Testing eleven moments of five fermion modes

The c are fermion operators, and n = c†c. Does any state have these means?
  (a) ⟨n₃⟩ = 0.64, ⟨n₄⟩ = 0.4, ⟨n₅⟩ = 0.6, ⟨n₁n₄⟩ = 0.16, ⟨n₂n₅⟩ = 0.24, ⟨n₄n₅⟩ = 0.36, ⟨n₃c†₁c₄⟩ = −0.2, ⟨n₃c†₂c₅⟩ = −0.28, ⟨n₃c†₄c₅⟩ = −0.04, ⟨n₅c†₂c₄⟩ = −0.12, ⟨c†₁c†₅c₄c₂⟩ = −0.08
  (b) ⟨n₃⟩ = 0.96, ⟨n₄⟩ = 0.52, ⟨n₅⟩ = 0.8, ⟨n₁n₄⟩ = 0.2, ⟨n₂n₅⟩ = 0.28, ⟨n₄n₅⟩ = 0.16, ⟨n₃c†₁c₄⟩ = 0.36, ⟨n₃c†₂c₅⟩ = −0.16, ⟨n₃c†₄c₅⟩ = 0.02, ⟨n₅c†₂c₄⟩ = 0.28, ⟨c†₁c†₅c₄c₂⟩ = 0.36
  (c) ⟨n₃⟩ = 0.8, ⟨n₄⟩ = 0.8, ⟨n₅⟩ = 0.4, ⟨n₁n₄⟩ = 0.3, ⟨n₂n₅⟩ = 0.1, ⟨n₄n₅⟩ = 0.1, ⟨n₃c†₁c₄⟩ = 0.1, ⟨n₃c†₂c₅⟩ = 0.1, ⟨n₃c†₄c₅⟩ = 0.1, ⟨n₅c†₂c₄⟩ = 0.3, ⟨c†₁c†₅c₄c₂⟩ = 0.1
  (d) ⟨n₃⟩ = 0.42, ⟨n₄⟩ = 0.48, ⟨n₅⟩ = 0.32, ⟨n₁n₄⟩ = 0.32, ⟨n₂n₅⟩ = 0.18, ⟨n₄n₅⟩ = 0.08, ⟨n₃c†₁c₄⟩ = −0.08, ⟨n₃c†₂c₅⟩ = −0.18, ⟨n₃c†₄c₅⟩ = 0.08, ⟨n₅c†₂c₄⟩ = −0.12, ⟨c†₁c†₅c₄c₂⟩ = 0

(a) For A = x₁·c†₁c₄ + x₂·c†₂c₅ + x₃·n₃ + x₄·c†₄c₅ with real x, every state has ⟨A†A⟩ = xᵀMx ≥ 0 (the G condition). Here Mᵢⱼ is the real part of ⟨Oᵢ†Oⱼ⟩, for the operators O in A. The given means are real, so the adjoint of each operator has the same mean:
  M₁₁ = ⟨n₄⟩ − ⟨n₁n₄⟩; M₁₂ = −⟨c†₁c†₅c₄c₂⟩; M₁₃ = ⟨n₃c†₁c₄⟩; M₁₄ = 0
  M₂₂ = ⟨n₅⟩ − ⟨n₂n₅⟩; M₂₃ = ⟨n₃c†₂c₅⟩; M₂₄ = −⟨n₅c†₂c₄⟩
  M₃₃ = ⟨n₃⟩; M₃₄ = ⟨n₃c†₄c₅⟩
  M₄₄ = ⟨n₅⟩ − ⟨n₄n₅⟩
With the given numbers, M = [[0.24, 0.08, −0.2, 0], [0.08, 0.36, −0.28, 0.12], [−0.2, −0.28, 0.64, −0.04], [0, 0.12, −0.04, 0.24]]. No principal 2 × 2 minor is negative. Completing squares,
  25xᵀMx = (1/6)(6x₁ + 2x₂ − 5x₃)² + (1/6)(3x₂ − x₃ + 6x₄)² + (1/246)(41x₂ − 29x₃)² + (2029/246)x₃².

No square has a negative coefficient, which proves nothing by itself. But the means are those of 3|11100⟩ − |11001⟩ + 2|10101⟩ + 2|10011⟩ − |01110⟩ + |01101⟩ − 2|01011⟩ + |00111⟩ (created in the order of the modes), of squared norm 25.

(b) With the given numbers, M = [[0.32, −0.36, 0.36, 0], [−0.36, 0.52, −0.16, −0.28], [0.36, −0.16, 0.96, 0.02], [0, −0.28, 0.02, 0.64]]. Completing squares,
  50xᵀMx = (1/4)(8x₁ − 9x₂ + 9x₃)² + (1/92)(23x₂ + 49x₃ − 56x₄)² + (1/874)(38x₃ + 709x₄)² − (21935/38)x₄².

The squared forms are independent, so a negative coefficient makes xᵀMx negative for some x, and no state has these means. For example, A = −n₃ + 3c†₁c₄ + 2c†₂c₅ + c†₄c₅ demands ⟨n₃⟩ + 9⟨n₄⟩ + 5⟨n₅⟩ − 9⟨n₁n₄⟩ − 4⟨n₂n₅⟩ − ⟨n₄n₅⟩ − 6⟨n₃c†₁c₄⟩ − 4⟨n₃c†₂c₅⟩ − 2⟨n₃c†₄c₅⟩ − 4⟨n₅c†₂c₄⟩ − 12⟨c†₁c†₅c₄c₂⟩ ≥ 0, but 0.96 + 9·0.52 + 5·0.8 − 9·0.2 − 4·0.28 − 0.16 − 6·0.36 − 4·(−0.16) − 2·0.02 − 4·0.28 − 12·0.36 = −0.44.

(c) With the given numbers, M = [[0.5, −0.1, 0.1, 0], [−0.1, 0.3, 0.1, −0.3], [0.1, 0.1, 0.8, 0.1], [0, −0.3, 0.1, 0.3]]. Completing squares,
  10xᵀMx = (1/3)(−3x₂ + x₃ + 3x₄)² + (1/5)(5x₁ − x₂ + x₃)² + (1/1680)(33x₂ + 112x₃)² − (95/112)x₂².

No state has these means: A = −n₃ + c†₁c₄ + 2c†₂c₅ + 2c†₄c₅ demands ⟨n₃⟩ + ⟨n₄⟩ + 8⟨n₅⟩ − ⟨n₁n₄⟩ − 4⟨n₂n₅⟩ − 4⟨n₄n₅⟩ − 2⟨n₃c†₁c₄⟩ − 4⟨n₃c†₂c₅⟩ − 4⟨n₃c†₄c₅⟩ − 8⟨n₅c†₂c₄⟩ − 4⟨c†₁c†₅c₄c₂⟩ ≥ 0, but 0.8 + 0.8 + 8·0.4 − 0.3 − 4·0.1 − 4·0.1 − 2·0.1 − 4·0.1 − 4·0.1 − 8·0.3 − 4·0.1 = −0.1.

(d) With the given numbers, M = [[0.16, 0, −0.08, 0], [0, 0.14, −0.18, 0.12], [−0.08, −0.18, 0.42, 0.08], [0, 0.12, 0.08, 0.24]]. Completing squares,
  50xᵀMx = 2(2x₁ − x₃)² + (1/3)(3x₂ + 2x₃ + 6x₄)² + (1/4)(4x₂ − 11x₃)² − (151/12)x₃².

No state has these means: A = n₃ + 2c†₂c₅ − c†₄c₅ demands ⟨n₃⟩ + 5⟨n₅⟩ − 4⟨n₂n₅⟩ − ⟨n₄n₅⟩ + 4⟨n₃c†₂c₅⟩ − 2⟨n₃c†₄c₅⟩ + 4⟨n₅c†₂c₄⟩ ≥ 0, but 0.42 + 5·0.32 − 4·0.18 − 0.08 + 4·(−0.18) − 2·0.08 + 4·(−0.12) = −0.14.